Boundary terms in a cluster bound for the t–J model on a chain with four-rings and six sites per cell at n = 2/3

Spin-½ electrons move on an infinite one-dimensional lattice with sites A, B, C, D, E and F in each cell, and the operators c are projected so that no site is doubly occupied. Each cell's bonds, with the far end's cell offset in brackets, are of four types:
  α: A–B, C–D
  β: A–D
  γ: A–F, D–E, A–E(1), F–D(1)
  δ: B–C
Coordination numbers are 4 for A and D, and 2 for B, C, E and F.

  H = Σ_bonds [−t T_ij + J(S_i·S_j − (1/4) n_i n_j)],

with T_ij = Σ_σ (c†_iσ c_jσ + h.c.), n_i = n_i↑ + n_i↓ and S_i the spin at i. Here t = 1 and J = 0.5. There are n = 2/3 electrons per site, or 4 per cell, and e is the ground-state energy per site.

Take the cluster A0 B0 C0 D0 F0 E1, with sites numbered 1 to 6 in that order. Sites are named by position, so B1 is site B of cell 1. Which equalities between the means of equivalent operators raise its lower bound on e most, once the weights of H's own terms are optimized?

Bounds are rounded outwards (lower ones down, upper ones up). Gaps and percentages come from the printed numbers.

Averaging a ground state over the lattice's symmetries keeps its energy and gives equivalent terms equal means. The equivalent sites are A ~ D, B ~ C and E ~ F. So if a cluster operator h has the same total coefficient, for each type of term, as one cell of H − μ Σ n_i, then 6e − 4μ = ⟨h⟩, which is at least the lowest level λ of h over all sectors of particle number and Sᶻ. Each bound has its own best μ, and a cluster's means refer to a mixture of the lowest states of h with the right density. The cluster has the bonds α 12 34, β 14, γ 15 16, δ 23. Equal weights give
  h = −(T_12 + T_14 + T_23 + T_34) − 2(T_15 + T_16) + 0.5(S_1·S_2 + S_1·S_4 + S_2·S_3 + S_3·S_4) − 0.125(n_1 n_2 + n_1 n_4 + n_2 n_3 + n_3 n_4) + (S_1·S_5 + S_1·S_6) − 0.25(n_1 n_5 + n_1 n_6) − μ[(n_1 + n_2 + n_3 + n_4 + n_5 + n_6)],
and e ≥ −0.9129 at μ ≈ 0.00. The largest sector has 90 states. Some of the means that should agree are (uncertified)
  T_12 0.295, T_34 0.681;
  S_1·S_2 −0.027, S_3·S_4 −0.198;
  n_1 n_2 0.382, n_3 n_4 0.287;
  n_1 0.586, n_4 0.680;
  n_2 0.680, n_3 0.589.
The optimized weights, at μ = 0.48, round to
  h = −1.81 T_12 − 0.19 T_34 − T_14 − 4(T_15 + T_16)/2 − T_23 + 1.22 S_1·S_2 − 0.22 S_3·S_4 + 0.5 S_1·S_4 + 2(S_1·S_5 + S_1·S_6)/2 + 0.5 S_2·S_3 + 0.36 n_1 n_2 − 0.61 n_3 n_4 − 0.125 n_1 n_4 − 0.5(n_1 n_5 + n_1 n_6)/2 − 0.125 n_2 n_3 − 1.31 n_1 + 0.35 n_4 − 0.94 n_2 − 0.02 n_3 − 0.96(n_5 + n_6)/2.
With 0, 1, 2, … electrons the lowest levels are about 0.00, −4.50, −6.45, −7.020, −7.023, −7.020, −5.53. The proved minimum gives e ≥ [−7.0232 + 0.48 × 4]/6 ≥ −0.8506. A separate certificate, not shown, has less rounded coefficients, and its own minimum over all particle numbers gives −0.8504.

Upper bounds come from trial states. Uncorrelated sites, filled at random, have energy −2/27. A Fermi sea with one fixed spin direction on each site (a net spin of 0.33 per site) gives e ≤ −0.6170. Matrix-product states of bond dimension 16 and 40 give e ≤ −0.7860 and −0.7867. A gap is the distance from a lower bound to −0.7867, relative to the energy −2/27 + 0.7867 ≈ 0.7126 gained over the uncorrelated sites.

If operators O₁ and O₂ are equivalent in the lattice, a multiple of O₁ − O₂ may be added to h, and the best one forces ⟨O₁⟩ = ⟨O₂⟩. Below, operators are averaged over the permutations generated by (5 6). We write S_ij = ½ c†_i σ c_j + h.c. (σ being the Pauli matrices). For the five types of operator whose means disagree most, among simple ones on up to three orbitals, imposing just the most violated relation gives
  n_3 T_24 − n_2 T_13, with mean 0.344: e ≥ −0.8400;
  T_24 − T_13, with mean 0.316: e ≥ −0.8419;
  n_1 T_24 − n_4 T_13, with mean 0.288: e ≥ −0.8403;
  S_3·S_12 − S_2·S_34, with mean 0.181: e ≥ −0.8392;
  S_1·S_3 − S_2·S_4, with mean 0.160: e ≥ −0.8426.
Each step below makes such trials and keeps the best, reoptimizing all coefficients. An arrow is a translation, and ~ another symmetry.
step | O₁ | O₂ | their sites | ⟨O₁⟩, ⟨O₂⟩ before | both after | lower bound | its rise as a share of the starting gap
1 | S_3·S_12 | S_2·S_34 | C0 A0 B0 ~ B0 C0 D0 | −0.110, −0.291 | −0.144 | −0.8392 | 18%
2 | S_2·S_13 | S_3·S_24 | B0 A0 C0 ~ C0 B0 D0 | −0.134, −0.188 | −0.144 | −0.8374 | 2.8%
3 | S_4·S_13 | S_1·S_24 | D0 A0 C0 ~ A0 B0 D0 | −0.041, −0.068 | −0.053 | −0.8365 | 1.4%
4 | n_2 S_3·S_4 | n_3 S_1·S_2 | B0 C0 D0 ~ C0 A0 B0 | −0.021, −0.031 | −0.029 | −0.8363 | 0.3%
5 | n_3 S_2·S_4 | n_2 S_1·S_3 | C0 B0 D0 ~ B0 A0 C0 | 0.022, 0.013 | 0.015 | −0.8358 | 0.8%
6 | S_3·S_14 | S_2·S_14 | C0 A0 D0 ~ B0 A0 D0 | −0.046, −0.061 | −0.053 | −0.8356 | 0.3%
7 | T_13 | T_24 | A0 C0 ~ B0 D0 | 0.151, 0.125 | 0.149 | −0.8355 | 0.2%
8 | n_1 T_24 | n_4 T_13 | A0 B0 D0 ~ D0 A0 C0 | 0.064, 0.050 | 0.062 | −0.8353 | 0.3%
9 | n_4 S_1·S_3 | n_1 S_2·S_4 | D0 A0 C0 ~ A0 B0 D0 | −0.010, −0.016 | −0.012 | −0.8351 | 0.3%
10 | n_3 T_14 | n_2 T_14 | C0 A0 D0 ~ B0 A0 D0 | 0.216, 0.211 | 0.214 | −0.8351 | 0%
11 | S_4·S_23 | S_1·S_23 | D0 B0 C0 ~ A0 B0 C0 | −0.079, −0.083 | −0.082 | −0.8351 | 0%
12 | S_1·S_34 | S_4·S_12 | A0 C0 D0 ~ D0 A0 B0 | −0.037, −0.042 | −0.039 | −0.8350 | 0.2%

At step 2 the largest mismatch, 0.059 between n_3 T_24 and n_2 T_13, would have gained 0.0006, against 0.0018 for the one kept.

Optimizing the weights of H's terms imposes 5 relations and gives −0.8504. Whole families add to that:
family | more relations | lower bound | share of that gap closed
+ S_k·S_ij | 6 | −0.8362 | 22%
+ n_k T_ij | 6 | −0.8368 | 21%
+ n_k S_i·S_j | 6 | −0.8388 | 18%
+ T_ij | 1 | −0.8419 | 13%
+ S_i·S_j | 1 | −0.8426 | 12%
+ n_k n_i n_j | 2 | −0.8485 | 3.0%
+ n_i n_j | 1 | −0.8488 | 2.5%
+ the families on up to two orbitals together | 3 | −0.8396 | 17%
+ the families on up to three orbitals together | 23 | −0.8348 | 24%
The single families' largest mismatches at the optimized weights are S_3·S_12 −0.110 against S_2·S_34 −0.291; n_3 T_24 0.354 against n_2 T_13 0.010; n_4 S_1·S_3 0.002 against n_1 S_2·S_4 −0.084; T_24 0.415 against T_13 0.099; S_1·S_3 −0.019 against S_2·S_4 −0.179; n_1 n_2 n_3 0.184 against n_2 n_3 n_4 0.149; n_1 n_3 0.408 against n_2 n_4 0.375.
The last row took 0.2 s from a warm start, and the twelve chosen relations reach 99% of its gain over their starting point.

The gap 0.0481 of the best bound splits among the terms of H by the difference of their uncertified means:
term | coefficient per site | mean in the bound | in the best trial state | part of the gap
T_ij on α bonds | −1/3 | 0.412 | 0.506 | −0.031
S_i·S_j on α bonds | 1/6 | −0.063 | −0.078 | −0.003
n_i n_j on α bonds | −1/24 | 0.387 | 0.370 | 0.001
T_ij on β bonds | −1/6 | 0.319 | 0.386 | −0.011
S_i·S_j on β bonds | 1/12 | −0.031 | −0.039 | −0.001
n_i n_j on β bonds | −1/48 | 0.359 | 0.307 | 0.001
T_ij on γ bonds | −2/3 | 0.603 | 0.516 | 0.058
S_i·S_j on γ bonds | 1/3 | −0.174 | −0.092 | 0.027
n_i n_j on γ bonds | −1/12 | 0.345 | 0.337 | 0.001
T_ij on δ bonds | −1/6 | 0.547 | 0.434 | 0.019
S_i·S_j on δ bonds | 1/12 | −0.231 | −0.363 | −0.011
n_i n_j on δ bonds | −1/48 | 0.405 | 0.504 | −0.002

Result: −0.8348 ≤ e ≤ −0.7867, a gap of 6.7%. The lower bound comes from adding the families on up to three orbitals together, by a separate certificate that is not shown. The best mean-field energy found, −0.6170, is too high by 0.1697 to 0.2178.